Tsirelson's bound for a Bell operator with 5 + 4 observables

Hermitian operators Aᵢ on one system and Bⱼ on another all square to 1. Let E₀ be the least mean of H over all such operators and all states. Does the bound for numbers ±1 still hold?
  (a) H = A₁(B₁ + B₂ + B₃) + A₂(2B₁ + 2B₂ − 2B₃ − 2B₄) + A₃(3B₁ + 2B₂ + 2B₃ + 2B₄) + A₄(B₁ + 3B₂ − 2B₄) + A₅(B₁ − 2B₃ − 3B₄)
  (b) H = A₁(B₁ + 2B₂ + B₃) + A₂(B₁ − B₂ + 2B₃ + B₄) + A₃(B₁ − 2B₂ − B₃ − B₄) + A₄(2B₁ + B₂ − 2B₄) + A₅(2B₁ − B₃ + B₄)
  (c) H = A₁(B₁ + B₂ + B₃) + A₂(B₁ + B₂ − B₃ − B₄) + A₃(B₁ + B₂ + B₃ + B₄) + A₄(B₁ + B₂ + B₄) + A₅(B₁ + B₃ − B₄)

Bounds are rounded outwards (lower ones down, upper ones up). Percentages come from the rounded numbers as printed.

(a) Write H = Σ AᵢCᵢ. With numbers ±1, the best A's give −Σ|Cᵢ|, and B₁ = 1 loses nothing. The signs of the B's give Σ|Cᵢ| = 18 for ++++, 20 for +++−, 12 for ++−+, 22 for ++−−, 18 for +−++, 4 for +−+−, 6 for +−−+, 14 for +−−−. So classically H ≥ −22.

For operators, with braces for anticommutators,
  C₁² = 3 + {B₁, B₂} + {B₁, B₃} + {B₂, B₃}
  C₂² = 16 + 4{B₁, B₂} − 4{B₁, B₃} − 4{B₁, B₄} − 4{B₂, B₃} − 4{B₂, B₄} + 4{B₃, B₄}
  C₃² = 21 + 6{B₁, B₂} + 6{B₁, B₃} + 6{B₁, B₄} + 4{B₂, B₃} + 4{B₂, B₄} + 4{B₃, B₄}
  C₄² = 14 + 3{B₁, B₂} − 2{B₁, B₄} − 6{B₂, B₄}
  C₅² = 14 − 2{B₁, B₃} − 3{B₁, B₄} + 6{B₃, B₄}
Weights are chosen roughly in proportion to 1/√⟨Cᵢ²⟩ at a numerical minimum of ⟨H⟩. The anticommutators cancel or fit into squares: W = 3C₁² + C₂² + C₃² + C₄² + C₅² = 74 + 16{B₁, B₂} + 3{B₁, B₃} − 3{B₁, B₄} + 3{B₂, B₃} − 6{B₂, B₄} + 14{B₃, B₄} = 141 − [(1/10)(−3B₁ − 3B₂ + 10B₃ − 14B₄)² + (1/35)(−6B₁ + 9B₂ + 7B₄)² + (5/658)(−43B₁ + 47B₂)² + (1/47)B₁²] ≤ 141. As ⟨AᵢCᵢ⟩² ≤ ⟨Cᵢ²⟩, Cauchy–Schwarz gives ⟨H⟩² ≤ (1/3 + 1 + 1 + 1 + 1)·141 = 611, and E₀ ≥ −√611 ≥ −24.7185.

In a singlet, spin components along unit vectors a and b have the mean product −a·b, so an Aᵢ along Cᵢ gives minus its length. With Pauli matrices Z and X, take B₁ = Z, B₂ = Z, B₃ = X, B₄ = −(3/5)Z + (4/5)X. Then
  C₁ = 2Z + X, of length √5
  C₂ = (26/5)Z − (18/5)X, of length 2√10
  C₃ = (19/5)Z + (18/5)X, of length √685/5
  C₄ = (26/5)Z − (8/5)X, of length 2√185/5
  C₅ = (14/5)Z − (22/5)X, of length 2√170/5
and ⟨H⟩ ≤ −24.4510, which breaks the classical bound.

Hence −24.7185 ≤ E₀ ≤ −24.4510, a gap of 11% of the trial state's violation of the classical bound (24.451 − 22 = 2.451).

(b) The signs of the B's give Σ|Cᵢ| = 13 for ++++, 11 for +++−, 9 for ++−+, 13 for ++−−, 9 for +−++, 9 for +−+−, 11 for +−−+, 13 for +−−−. So classically H ≥ −13.

For operators,
  C₁² = 6 + 2{B₁, B₂} + {B₁, B₃} + 2{B₂, B₃}
  C₂² = 7 − {B₁, B₂} + 2{B₁, B₃} + {B₁, B₄} − 2{B₂, B₃} − {B₂, B₄} + 2{B₃, B₄}
  C₃² = 7 − 2{B₁, B₂} − {B₁, B₃} − {B₁, B₄} + 2{B₂, B₃} + 2{B₂, B₄} + {B₃, B₄}
  C₄² = 9 + 2{B₁, B₂} − 4{B₁, B₄} − 2{B₂, B₄}
  C₅² = 6 − 2{B₁, B₃} + 2{B₁, B₄} − {B₃, B₄}
Then W = 4C₁² + 5C₂² + 4C₃² + 3C₄² + 6C₅² = 150 + {B₁, B₂} − 2{B₁, B₃} + {B₁, B₄} + 6{B₂, B₃} − 3{B₂, B₄} + 8{B₃, B₄} = 173 − [(B₁ − B₂ + 2B₃ − B₄)² + 2(B₂ − 2B₃ + B₄)² + 2(B₃ − B₄)²] ≤ 173. So ⟨H⟩² ≤ (1/4 + 1/5 + 1/4 + 1/3 + 1/6)·173 = 1038/5, and E₀ ≥ −14.4084.

Take B₁ = Z, B₂ = (3/5)Z + (4/5)X, B₃ = −(3/5)Z + (4/5)X, B₄ = −(4/5)Z + (3/5)X. Then
  C₁ = (8/5)Z + (12/5)X, of length 4√13/5
  C₂ = −(8/5)Z + (7/5)X, of length √113/5
  C₃ = (6/5)Z − 3X, of length 3√29/5
  C₄ = (21/5)Z − (2/5)X, of length √445/5
  C₅ = (9/5)Z − (1/5)X, of length √82/5
and ⟨H⟩ ≤ −14.2716, which breaks the classical bound.

Hence −14.4084 ≤ E₀ ≤ −14.2716, a gap of 11% of the trial state's violation of the classical bound (14.2716 − 13 = 1.2716).

(c) The signs of the B's give Σ|Cᵢ| = 11 for ++++, 11 for +++−, 9 for ++−+, 7 for ++−−, 7 for +−++, 5 for +−+−, 3 for +−−+, 7 for +−−−. So classically H ≥ −11.

For operators,
  C₁² = 3 + {B₁, B₂} + {B₁, B₃} + {B₂, B₃}
  C₂² = 4 + {B₁, B₂} − {B₁, B₃} − {B₁, B₄} − {B₂, B₃} − {B₂, B₄} + {B₃, B₄}
  C₃² = 4 + {B₁, B₂} + {B₁, B₃} + {B₁, B₄} + {B₂, B₃} + {B₂, B₄} + {B₃, B₄}
  C₄² = 3 + {B₁, B₂} + {B₁, B₄} + {B₂, B₄}
  C₅² = 3 + {B₁, B₃} − {B₁, B₄} − {B₃, B₄}
Then W = 3C₁² + 4C₂² + 2C₃² + 3C₄² + 4C₅² = 54 + 12{B₁, B₂} + 5{B₁, B₃} − 3{B₁, B₄} + {B₂, B₃} + {B₂, B₄} + 2{B₃, B₄} = 91 − [(3B₁ − B₂ − 2B₃ + B₄)² + (1/2)(B₁ − 3B₂ + 2B₃)² + (15/2)(B₁ − B₂)²] ≤ 91. So ⟨H⟩² ≤ (1/3 + 1/4 + 1/2 + 1/3 + 1/4)·91 = 455/3, and E₀ ≥ −12.3154.

Take B₁ = Z, B₂ = Z, B₃ = (4/5)Z + (3/5)X, B₄ = X. Then
  C₁ = (14/5)Z + (3/5)X, of length √205/5
  C₂ = (6/5)Z − (8/5)X, of length 2
  C₃ = (14/5)Z + (8/5)X, of length 2√65/5
  C₄ = 2Z + X, of length √5
  C₅ = (9/5)Z − (2/5)X, of length √85/5
and ⟨H⟩ ≤ −12.1684, which breaks the classical bound.

Hence −12.3154 ≤ E₀ ≤ −12.1684, a gap of 13% of the trial state's violation of the classical bound (12.1684 − 11 = 1.1684).